Which operators carry a lower bound: one N–H σ bond and one N–N σ bond of hydrazine with the three bonds at N2 each 32° out of plane

Hydrazine (H₄N₂, SMILES NN, with its heavy atoms numbered from the left), with the three bonds at N2 each 32° out of plane. Bond lengths in Å: N1–N2 1.43; N2–H5 1.02. We keep 4 electrons in 4 atom-centred combinations of RHF/6-31G* orbitals, and freeze the other 14. They are 1 = sp(N1→N2), 2 = sp(N2→N1), 3 = sp(N2→H5), 4 = s(H5).

Let a_p and b_p remove an up and a down electron from orbital p, and E_pq = a_p†a_q + b_p†b_q. Then H = Σ h_pq E_pq + ½ Σ (pq|rs) (E_pq E_rs − δ_qr E_ps) is defined by these rounded integrals, with h_pq = h_qp and (pq|rs) = (qp|rs) = (rs|pq). Any others are set to zero. That can drop small repulsion integrals. With that and the rounding, this H is only a model of the active space. Energies are in millihartree.
h11 = −1863, h22 = −2250, h33 = −2310, h44 = −1644, h12 = −467, h13 = −94, h14 = −45, h23 = −196, h24 = −89, h34 = −445
(11|11) = 901, (11|22) = 521, (11|33) = 406, (11|44) = 305, (22|22) = 889, (22|33) = 746, (22|44) = 411, (33|33) = 926, (33|44) = 523, (44|44) = 807
(12|12) = 16, (13|13) = 3, (23|23) = 72, (24|24) = 5, (34|34) = 18
(11|12) = 17, (11|13) = −4, (11|14) = −6, (11|23) = 35, (11|24) = 12, (22|12) = 13, (22|13) = 8, (22|14) = −2, (22|23) = 40, (22|24) = 14, (22|34) = −20, (33|12) = −11, (33|13) = 10, (33|14) = −2, (33|23) = 36, (33|24) = 10, (33|34) = 3, (44|12) = 3, (44|13) = 7, (44|14) = −2, (44|23) = 28, (44|24) = −4, (44|34) = 38
(12|23) = 8, (12|34) = 2, (13|23) = −3, (14|23) = 2, (23|24) = −3, (23|34) = 7

E₀ is the lowest energy of this finite-basis H for 4 electrons with total spin 0. ⟨H⟩ is linear in the moments γ_pq = ⟨E_pq⟩ and Γ(pq|rs) = ⟨E_pq E_rs⟩ − δ_qr γ_ps, the spin-free one- and two-electron reduced density matrices (RDMs). As H is real, we can take the state to be real, with γ_pq = γ_qp and Γ(pq|rs) = Γ(rs|pq) = Γ(qp|sr). Minimizing ⟨H⟩ over all values of the moments that meet a chosen set of necessary conditions is a semidefinite program, and gives a lower bound (the variational 2-RDM method, or bootstrap).

Our operators are the excitations E_pq, the triplet excitations M_pq = √6 b_p†a_q, the singlet pairs S_pq = b_q a_p + b_p a_q, the triplet pairs T_pq = √6 a_q a_p, the hole pairs S† and T†, and c_p = √2 a_p and c†. The square roots only clear fractions. Averaging a state over all directions of its spin leaves γ and Γ unchanged, so we always do so, for trial states too. Then γ and Γ determine the averages of our operators' products. Normal ordering gives
⟨M_pq†M_rs⟩ = 3δ_pr γ_qs − Γ(qp|rs) − 2Γ(qs|rp)
⟨S_pq†S_rs⟩ = Γ(pr|qs) + Γ(ps|qr)
⟨T_pq†T_rs⟩ = Γ(pr|qs) − Γ(ps|qr)
For holes, add 2δ_pq w_rs + 2δ_rs w_pq − δ_ps w_rq − δ_rq w_ps to each Γ(pq|rs), where w = δ − γ.

The N-representability conditions that we impose are:
- Sum rules, two for the number of electrons and one for the total spin: Σ γ_pp = 4, Σ_r Γ(pq|rr) = 3γ_pq and Σ_r Γ(pr|rq) = 0.
- Box bounds: 0 ≤ γ_pp ≤ 2, 0 ≤ Γ(pp|qq) ≤ 4, and any other γ is within ±1 and Γ within ±2.
- ⟨A†A⟩ ≥ 0 for each single operator A above.
- The square O†O has ⟨O†O⟩ ≥ 0 for every real combination O of the operators in a chosen basis, so that their moment matrix ⟨A†B⟩ is positive semidefinite. It has a block for each type of operator, and the constant 1 counts as type E. Complete blocks give the P (S, T), Q (S†, T†) and G (E, M) conditions.

This H is small enough to diagonalize, so we do that first. To make a trial state, we take the main kets of the exact lowest state, and optimize and round their amplitudes. This trial state, which we don't normalize, gives an upper bound. In its kets, pq creates the singlet pair a_p†b_q† + a_q†b_p†, and pp creates a_p†b_p†.
ψ = 100|12 33⟩ + 96|12 34⟩ + 90|11 33⟩ + 77|22 34⟩ + 76|11 34⟩ + 75|22 33⟩ + 60|12 44⟩ + 54|22 44⟩ + 43|11 44⟩ + 4|14 23⟩ − 3|11 22⟩ − 2|11 23⟩ − 2|11 24⟩ − 2|14 33⟩ − 2|24 33⟩ − 2|33 44⟩ − |13 22⟩
Its energy is U ≈ −6668.319, and its correlation energy, counted from the determinant of its most occupied natural orbitals, is 40. The orbitals hold 1.01, 0.99, 1.21 and 0.79 electrons. By the gap we mean U minus the lower bound, and by a gain or loss a rise or fall of the lower bound. We also use E₀ to judge our progress and decide when to stop.

We start with all 73 operators in the basis. The bound is then −6669.596, and the gap is 1.277. Adding the T1 and T2 conditions as well, ⟨O†O + OO†⟩ ≥ 0 for every cubic O, would leave 0.158. The question is which of our operators the bound needs, if we let the gap grow to a limit of about 7.3. Choices are made before rounding, and ties or very near ties are broken arbitrarily. Gains, losses and computed bounds follow from the rounded gaps, so a very small gain or loss shows as zero. Moments, matrix entries, weights and other diagnostics are each rounded from unrounded values, so they can disagree in the last digits, or show as zero when small. Numbers are computed in floating point unless they are called proved. Proved bounds are rounded outwards, and the windows between them come from the printed numbers, as do percentages. By the minimizer we mean the optimal moments, taken near their analytic centre if they aren't unique.

Leaving aside the smallest blocks:
block | operators | gap without it | gap with no other block
E | 17 | 46.0 | 57.5
M | 16 | 4.17 | 63.4
S | 10 | 1.962 | 1007
S† | 10 | 2.480 | 496
T | 6 | 1.277 | 1346
T† | 6 | 1.277 | 1346

The dual solution is a certificate: it writes ⟨H⟩ as the bound plus nonnegative terms, such as weighted squares. A term's slack is its value in ψ, so the slacks add up to the gap and show where the bound, or ψ, falls short. In a tight certificate, an operator's square can therefore have a large weight only if the operator nearly annihilates ψ. A certificate's split into squares isn't unique, so squares that we quote in different places can come from different splits.

These are some of the certificate's main squares:
weight | operator | slack
782 | E11 + 0.56 E22 + 0.37 E33 − 1.92 + … | 0.27
447 | E22 + 0.57 E33 + 0.39 E12 − 1.57 + … | 0.16
298 | E33 − 0.52 E34 + 0.32 E43 − 0.98 + … | 0.25
119 | M22 + 0.61 M11 + 0.36 M44 − 0.29 M21 + … | 0.21
61 | M11 − 0.66 M12 + 0.59 M21 + 0.47 M44 + … | 0.07
38 | M44 + 0.86 M34 − 0.43 M43 − 0.1 M42 + … | 0.06
The sum E11 + E22 counts the electrons in sp(N1→N2) and sp(N2→N1) together, and that number fluctuates much less than its parts: its variance is 0.0008 in ψ, against 0.40 for E11 alone.
The operator E33 − 1.2 E34 takes an electron from the antibonding combination of sp(N2→H5) and s(H5), φ3 − 1.2φ4 (where φ_p is orbital p), which holds only 0.019 electrons. So its square averages to only 0.058 in ψ, against 1.9 for E33 alone.
The sum M11 + M22 is √6 times the spin-lowering operator of sp(N1→N2) and sp(N2→N1) together, whose spins largely cancel: its square averages to 0.005 in ψ, against 1.8 for M22 alone.

We first remove the whole of blocks T†, c and c†, which leaves a gap of 1.277. We then try removing each operator in turn, and drop E44, M23, M33, S13†, S23†, S24†, T13 and T14, which add little. That leaves a gap of 1.286. From here we remove one operator at a time. Removing an operator is like adding an infinite ε to its diagonal entry in the moment matrix. As ε grows, the bound falls at the rate Z, the operator's diagonal entry in the certificate's Gram matrix. But Z shrinks as other operators take over, at first over the range r = −Z/(dZ/dε). So Zr is a rough guide to the loss. It is usually too low, and far too low if the others can't take over fully. One extra solve gives Z and r for every operator, from the interior-point solver's Hessian on the central path at a barrier weight of gap/200. The first time, we try every removal by solving again. After that we try the four with the least Zr, five at random, and those that lost least when last tried. We take the one that loses least, and the tables show it with a random sample of the others that we tried.

Next we remove these, with the gap after each: T23 → 1.296; T24 → 1.310; M41 → 1.326; S14† → 1.342; M31 → 1.367.

With 46 operators left, the gap is 1.367. We try 9 removals, and show 6.
operator | Z | r | Zr | loss
M14 | 0.68 | 0.029 | 0.020 | 0.029
M21 | 30 | 0.014 | 0.42 | 0.471
M22 | 127 | 0.0022 | 0.28 | 0.308
M24 | 0.42 | 0.043 | 0.018 | 0.027
S23 | 7.1 | 0.010 | 0.071 | 0.112
S11† | 5.7 | 0.0033 | 0.019 | 0.154
We remove M24, which moves an electron from s(H5) to sp(N2→N1) and flips its spin.
The new minimizer has Γ(12|21) = 0.6003 (0.5975 in ψ; coefficient 16 in ⟨H⟩, counting every term with this moment) and γ24 = −0.002 (−0.009 in ψ; coefficient −178 in ⟨H⟩). For A = M11, B = M22, C = M24 and D = M13,
⟨A†A⟩ = 3γ11 − 3Γ(11|11) = 1.80214
⟨A†B⟩ = −Γ(11|22) − 2Γ(12|21) = −1.80191, ⟨B†B⟩ = 3γ22 − 3Γ(22|22) = 1.80240
⟨A†C⟩ = −Γ(11|24) − 2Γ(12|41) = 0.0050, ⟨B†C⟩ = 3γ24 − 3Γ(22|24) = −0.0026, ⟨C†C⟩ = 3γ44 − 2Γ(22|44) − Γ(24|42) = 1.124
⟨A†D⟩ = 3γ13 − 3Γ(11|13) = 0.0097, ⟨B†D⟩ = −2Γ(12|23) − Γ(13|22) = 0.0026, ⟨C†D⟩ = −2Γ(12|43) − Γ(13|42) = −1.321, ⟨D†D⟩ = 3γ33 − 2Γ(11|33) − Γ(13|31) = 1.715
So O = A + B − 0.1C − 0.09D has ⟨O†O⟩ = −0.00062, against 0.0043 in ψ.

With 45 operators left, the gap is 1.394. We try 10 removals, and show 6.
operator | Z | r | Zr | loss
E31 | 20 | 0.0075 | 0.15 | 0.436
M13 | 0.31 | 0.059 | 0.018 | 0.026
M14 | 0.44 | 0.050 | 0.022 | 0.030
M42 | 0.38 | 0.089 | 0.034 | 0.044
S13 | 6.0 | 0.012 | 0.072 | 0.117
S24 | 8.0 | 0.010 | 0.080 | 0.117
We remove M13, which moves an electron from sp(N2→H5) to sp(N1→N2) and flips its spin.
The new minimizer has Γ(12|21) = 0.6005 (0.5975 in ψ; coefficient 16 in ⟨H⟩). For A = M11, B = M22, C = M14 and D = M13,
⟨A†A⟩ = 3γ11 − 3Γ(11|11) = 1.80226
⟨A†B⟩ = −Γ(11|22) − 2Γ(12|21) = −1.80227, ⟨B†B⟩ = 3γ22 − 3Γ(22|22) = 1.80268
⟨A†C⟩ = 3γ14 − 3Γ(11|14) = −0.0217, ⟨B†C⟩ = −2Γ(12|24) − Γ(14|22) = 0.0275, ⟨C†C⟩ = 3γ44 − 2Γ(11|44) − Γ(14|41) = 1.248
⟨A†D⟩ = 3γ13 − 3Γ(11|13) = 0.0100, ⟨B†D⟩ = −2Γ(12|23) − Γ(13|22) = 0.0036, ⟨C†D⟩ = 3γ34 − 2Γ(11|34) − Γ(13|41) = 1.434, ⟨D†D⟩ = 3γ33 − 2Γ(11|33) − Γ(13|31) = 1.715
So O = A + B + 0.11C − 0.1D has ⟨O†O⟩ = −0.00034, against 0.0046 in ψ.

With 44 operators left, the gap is 1.420. We try 11 removals, and show 6.
operator | Z | r | Zr | loss
M11 | 71 | 0.0013 | 0.092 | 0.095
M14 | 0.056 | 0.91 | 0.051 | 0.080
M42 | 0.50 | 0.088 | 0.044 | 0.065
S12 | 28 | 0.0021 | 0.059 | 0.710
S44 | 11 | 0.0034 | 0.037 | 0.170
S11† | 5.0 | 0.0046 | 0.023 | 0.151
We remove M42, which moves an electron from sp(N2→N1) to s(H5) and flips its spin.
The new minimizer has Γ(12|21) = 0.6008 (0.5975 in ψ; coefficient 16 in ⟨H⟩) and Γ(11|22) = 0.6020 (0.5994 in ψ). For A = M11, B = M22, C = M32 and D = M42,
⟨A†A⟩ = 3γ11 − 3Γ(11|11) = 1.8034
⟨A†B⟩ = −Γ(11|22) − 2Γ(12|21) = −1.80364, ⟨B†B⟩ = 3γ22 − 3Γ(22|22) = 1.8040
⟨A†C⟩ = −Γ(11|23) − 2Γ(12|31) = 0.0046, ⟨B†C⟩ = −3Γ(22|23) = −0.0162, ⟨C†C⟩ = 3γ22 − 2Γ(22|33) − Γ(23|32) = 1.247
⟨A†D⟩ = −Γ(11|24) − 2Γ(12|41) = −0.0004, ⟨B†D⟩ = −3Γ(22|24) = 0.0031, ⟨C†D⟩ = −2Γ(22|34) − Γ(23|42) = −1.433, ⟨D†D⟩ = 3γ22 − 2Γ(22|44) − Γ(24|42) = 1.718
So O = A + B + 0.18C + 0.15D has ⟨O†O⟩ = −0.0016, against 0.0046 in ψ.

With 43 operators left, the gap is 1.485. We try 15 removals, and show 6.
operator | Z | r | Zr | loss
M14 | 0.055 | 0.95 | 0.052 | 0.084
M43 | 19 | 0.022 | 0.42 | 0.426
S24 | 8.6 | 0.011 | 0.095 | 0.274
S11† | 5.8 | 0.0073 | 0.042 | 0.213
S33† | 22 | 0.0056 | 0.12 | 0.621
S44† | 5.4 | 0.0092 | 0.050 | 0.242
We remove M14, which moves an electron from s(H5) to sp(N1→N2) and flips its spin.

Next we remove these, with the gap after each: M32 → 1.642; S13 → 1.801.

With 40 operators left, the gap is 1.801. We try 11 removals, and show 7.
operator | Z | r | Zr | loss
1 | 3293 | 0.00069 | 2.3 | 3.72
E42 | 16 | 0.011 | 0.18 | 0.578
E43 | 51 | 0.075 | 3.8 | 2.75
S11 | 12 | 0.0061 | 0.073 | 0.223
S14 | 5.6 | 0.025 | 0.14 | 0.314
S22† | 13 | 0.0089 | 0.12 | 0.424
S44† | 5.2 | 0.012 | 0.062 | 0.190
We remove S44†, which puts a singlet pair into s(H5). That makes M44 matter more: its loss rises from 0.807 to 1.20.
The new minimizer has Γ(13|14) = −0.012 (−0.002 in ψ; coefficient 0 in ⟨H⟩) and Γ(34|44) = 0.354 (0.358 in ψ; coefficient 76 in ⟨H⟩). For A = S11†, B = S34†, C = S44† and D = S12†,
⟨A†A⟩ = 4 − 4γ11 + 2Γ(11|11) = 0.7721
⟨A†B⟩ = 2Γ(13|14) = −0.0237, ⟨B†B⟩ = 2 − γ33 − γ44 + Γ(33|44) + Γ(34|43) = 1.138
⟨A†C⟩ = 2Γ(14|14) = −0.0170, ⟨B†C⟩ = −2γ34 + 2Γ(34|44) = −1.2043, ⟨C†C⟩ = 4 − 4γ44 + 2Γ(44|44) = 1.280
⟨A†D⟩ = −2γ12 + 2Γ(11|12) = −0.9619, ⟨B†D⟩ = Γ(13|24) + Γ(14|23) = 0.0250, ⟨C†D⟩ = 2Γ(14|24) = 0.0114, ⟨D†D⟩ = 2 − γ11 − γ22 + Γ(11|22) + Γ(12|21) = 1.203
So O = A + 0.9B + 0.87C + 0.8D has ⟨O†O⟩ = −0.013, against 0.0049 in ψ.

With 39 operators left, the gap is 1.991. We try 11 removals, and show 7.
operator | Z | r | Zr | loss
E12 | 96 | 0.074 | 7.1 | 4.84
E13 | 27 | 0.016 | 0.43 | 4.22
E14 | 39 | 0.0058 | 0.23 | 1.38
S11 | 16 | 0.0068 | 0.11 | 0.283
S23 | 5.7 | 0.028 | 0.16 | 0.307
S44 | 14 | 0.0086 | 0.12 | 0.249
S11† | 11 | 0.0081 | 0.089 | 0.328
We remove S44, which takes a singlet pair from s(H5). That makes the constant matter more: its loss rises from 4.92 to 24.29.
The new minimizer has Γ(24|44) = 0.005 (−0.002 in ψ; coefficient −8 in ⟨H⟩) and Γ(44|44) = 0.221 (0.229 in ψ). For A = S44, B = S24, C = S23 and D = S33,
⟨A†A⟩ = 2Γ(44|44) = 0.443
⟨A†B⟩ = 2Γ(24|44) = 0.010, ⟨B†B⟩ = Γ(22|44) + Γ(24|42) = 0.442
⟨A†C⟩ = 2Γ(24|34) = −0.006, ⟨B†C⟩ = Γ(22|34) + Γ(23|42) = 0.484, ⟨C†C⟩ = Γ(22|33) + Γ(23|32) = 0.545
⟨A†D⟩ = 2Γ(34|34) = 0.747, ⟨B†D⟩ = 2Γ(23|43) = −0.008, ⟨C†D⟩ = 2Γ(23|33) = 0.013, ⟨D†D⟩ = 2Γ(33|33) = 1.281
So O = A − 0.8B + 0.7C − 0.6D has ⟨O†O⟩ = −0.027, against 0.015 in ψ.

Next we remove S24, which leaves a gap of 2.302.

With 37 operators left, the gap is 2.302. We try 8 removals.
operator | Z | r | Zr | loss
E22 | 685 | 0.0039 | 2.7 | 101.1
E43 | 46 | 0.093 | 4.3 | 5.07
M34 | 56 | 0.051 | 2.9 | 9.27
S11 | 7.8 | 0.0047 | 0.037 | 0.164
S12 | 18 | 0.0041 | 0.074 | 0.566
S11† | 5.9 | 0.0087 | 0.051 | 0.249
S34† | 11 | 0.027 | 0.30 | 1.13
T12 | 13 | 0.0046 | 0.060 | 0.135
We remove T12, which takes a triplet pair from sp(N1→N2) and sp(N2→N1).
The new minimizer has Γ(13|24) = 0.021 (0.010 in ψ; coefficient 0 in ⟨H⟩) and Γ(34|43) = 0.568 (0.561 in ψ; coefficient 18 in ⟨H⟩). For A = T34 and B = T12,
⟨A†A⟩ = Γ(33|44) − Γ(34|43) = 0
⟨A†B⟩ = Γ(13|24) − Γ(14|23) = 0.0081, ⟨B†B⟩ = Γ(11|22) − Γ(12|21) = 0.003
So O = A − 0.8B has ⟨O†O⟩ = −0.011, against 0.0012 in ψ.

Next we remove T34, which leaves a gap of 2.437.

With 35 operators left, the gap is 2.437. We try 14 removals, and show 7.
operator | Z | r | Zr | loss
M21 | 27 | 0.019 | 0.51 | 0.428
M43 | 18 | 0.064 | 1.2 | 5.83
S12 | 22 | 0.0042 | 0.092 | 0.436
S14 | 4.5 | 0.071 | 0.32 | 0.61
S34 | 28 | 0.035 | 1.0 | 1.20
S11† | 5.5 | 0.0052 | 0.029 | 0.133
S22† | 24 | 0.012 | 0.29 | 1.00
We remove S11†, which puts a singlet pair into sp(N1→N2).
The new minimizer has Γ(13|13) = −0.017 (−0.006 in ψ; coefficient 3 in ⟨H⟩) and Γ(13|14) = −0.015 (−0.002 in ψ; coefficient 0 in ⟨H⟩). For A = S11†, B = S33†, C = S12† and D = S34†,
⟨A†A⟩ = 4 − 4γ11 + 2Γ(11|11) = 0.768
⟨A†B⟩ = 2Γ(13|13) = −0.0349, ⟨B†B⟩ = 4 − 4γ33 + 2Γ(33|33) = 0.448
⟨A†C⟩ = −2γ12 + 2Γ(11|12) = −0.960, ⟨B†C⟩ = 2Γ(13|23) = 0.025, ⟨C†C⟩ = 2 − γ11 − γ22 + Γ(11|22) + Γ(12|21) = 1.205
⟨A†D⟩ = 2Γ(13|14) = −0.029, ⟨B†D⟩ = −2γ34 + 2Γ(33|34) = −0.709, ⟨C†D⟩ = Γ(13|24) + Γ(14|23) = 0.030, ⟨D†D⟩ = 2 − γ33 − γ44 + Γ(33|44) + Γ(34|43) = 1.137
So O = A + B + 0.7C + 0.6D has ⟨O†O⟩ = −0.023, against 0.018 in ψ.

Next we remove these, with the gap after each: S11 → 2.680; S14 → 3.31.

With 32 operators left, the gap is 3.31. We try 10 removals, and show 7.
operator | Z | r | Zr | loss
1 | 3809 | 0.00095 | 3.6 | 134.0
E12 | 91 | 0.082 | 7.5 | 8.48
M11 | 96 | 0.0047 | 0.45 | 0.64
M12 | 35 | 0.045 | 1.6 | 7.85
S23 | 0.095 | 0.41 | 0.039 | 0.04
S34 | 19 | 0.011 | 0.21 | 1.22
S12† | 13 | 0.014 | 0.18 | 0.86
We remove S23, which takes a singlet pair from sp(N2→N1) and sp(N2→H5).

Next we remove M11, which leaves a gap of 4.04.

With 30 operators left, the gap is 4.04. We try 10 removals, and show 7.
operator | Z | r | Zr | loss
E21 | 89 | 0.10 | 8.9 | 22.07
E32 | 127 | 0.017 | 2.2 | 10.52
E41 | 17 | 0.0050 | 0.085 | 3.54
S22 | 28 | 0.018 | 0.50 | 0.98
S12† | 12 | 0.021 | 0.25 | 0.80
S22† | 20 | 0.015 | 0.30 | 0.95
S34† | 9.0 | 0.042 | 0.38 | 0.87
We remove S12†, which puts a singlet pair into sp(N1→N2) and sp(N2→N1).
The new minimizer has Γ(23|23) = −0.037 (−0.007 in ψ; coefficient 72 in ⟨H⟩). For A = S22†, B = S33†, C = S12† and D = S34†,
⟨A†A⟩ = 4 − 4γ22 + 2Γ(22|22) = 0.813
⟨A†B⟩ = 2Γ(23|23) = −0.074, ⟨B†B⟩ = 4 − 4γ33 + 2Γ(33|33) = 0.448
⟨A†C⟩ = −2γ12 + 2Γ(12|22) = −0.990, ⟨B†C⟩ = 2Γ(13|23) = 0.009, ⟨C†C⟩ = 2 − γ11 − γ22 + Γ(11|22) + Γ(12|21) = 1.213
⟨A†D⟩ = 2Γ(23|24) = −0.012, ⟨B†D⟩ = −2γ34 + 2Γ(33|34) = −0.709, ⟨C†D⟩ = Γ(13|24) + Γ(14|23) = 0.070, ⟨D†D⟩ = 2 − γ33 − γ44 + Γ(33|44) + Γ(34|43) = 1.14
So O = A + B + 0.7C + 0.6D has ⟨O†O⟩ = −0.062, against 0.020 in ψ.

Next we remove these, with the gap after each: S22† → 5.02; S33† → 5.02; S34† → 5.02; S34 → 6.06.

With 25 operators left, the gap is 6.06. We try 10 removals, and show 7.
operator | Z | r | Zr | loss
E12 | 75 | 0.055 | 4.1 | 14.20
E14 | 64 | 0.0051 | 0.33 | 8.87
E23 | 73 | 0.0075 | 0.55 | 16.56
E32 | 73 | 0.0069 | 0.50 | 16.07
E33 | 556 | 0.20 | 111 | 142.1
E41 | 27 | 0.0045 | 0.12 | 3.07
S12 | 42 | 0.033 | 1.4 | 0.82
We remove S12, which takes a singlet pair from sp(N1→N2) and sp(N2→N1).

Next we remove these, with the gap after each: S22 → 6.88; S33 → 6.88.

Every removal that we try now would take the gap past our limit, so we stop. A check of all the removals shows that the cheapest, of E41, would raise it to 11.03. We end with these 22 operators, for which the bound is −6675.20 and the gap is 6.88:
Block E: all but E44
Block M: M12, M21, M22, M34, M43, M44

Losses don't add. Two operators that can stand in for each other lose more together than the sum, and two that need each other lose less. We try a random 40 of the 194 pairs that share an orbital or a block. These are the three that lose most relative to the sum, the two that lose least, and three more at random:
A | B | without A | without B | without both
E12 | E21 | 24.5 | 29.5 | 181.6
E12 | E24 | 24.5 | 19.10 | 62.0
E13 | E22 | 25.8 | 277.6 | 347
E21 | M12 | 29.5 | 18.11 | 213.1
E22 | M22 | 277.6 | 25.0 | 277.8
E31 | M21 | 17.93 | 14.76 | 34.8
E34 | M43 | 27.9 | 9.40 | 213.7
M34 | M43 | 19.68 | 9.40 | 24.5

For comparison, a greedy search upwards from an empty basis picks these, with the gap after each: c1†, c2†, c3† and c4† → 1469; S34† and S44† → 1265; S24† → 1175; S13†, S22† and S33† → 863; S11† → 784; S12† → 682; S14† → 604; S23† → 496; S34 and S44 → 333; T14, T23, T24 and T34 → 195.7; T13 → 118.8; S22 → 104.4.

The sum-of-squares certificate for the conditions that we chose, rounded to rational numbers and verified in exact arithmetic, proves E₀ ≥ −6675.21. These are some of its main squares:
weight | operator | slack
1114 | E22 + 0.64 E11 + 0.52 E33 − 2.19 + … | 0.4
463 | E11 + 0.42 E21 − 0.39 E12 − 1.16 + … | 0.3
238 | E33 − 0.46 E34 + 0.35 E43 − 0.99 + … | 0.5
87 | M22 + 0.63 M12 − 0.63 M21 − 0.21 M44 + … | 0.3
78 | M44 + 0.79 M34 − 0.5 M43 − 0.05 M12 + … | 0.3
63 | E23 + 0.69 E32 + 0.56 E13 − 0.47 E24 + … | 1.4
The sum E11 + E22 counts the electrons in sp(N1→N2) and sp(N2→N1) together, and that number fluctuates much less than its parts: its variance is 0.0008 in ψ, against 0.40 for E22 alone.

With the trial state, we have proved −6675.21 ≤ E₀ ≤ −6668.31, a window of 6.90, or 17% of ψ's correlation energy. Our earlier diagonalization gave E₀ ≈ −6668.48, so the lower bound is off by 6.73 and the upper by 0.17.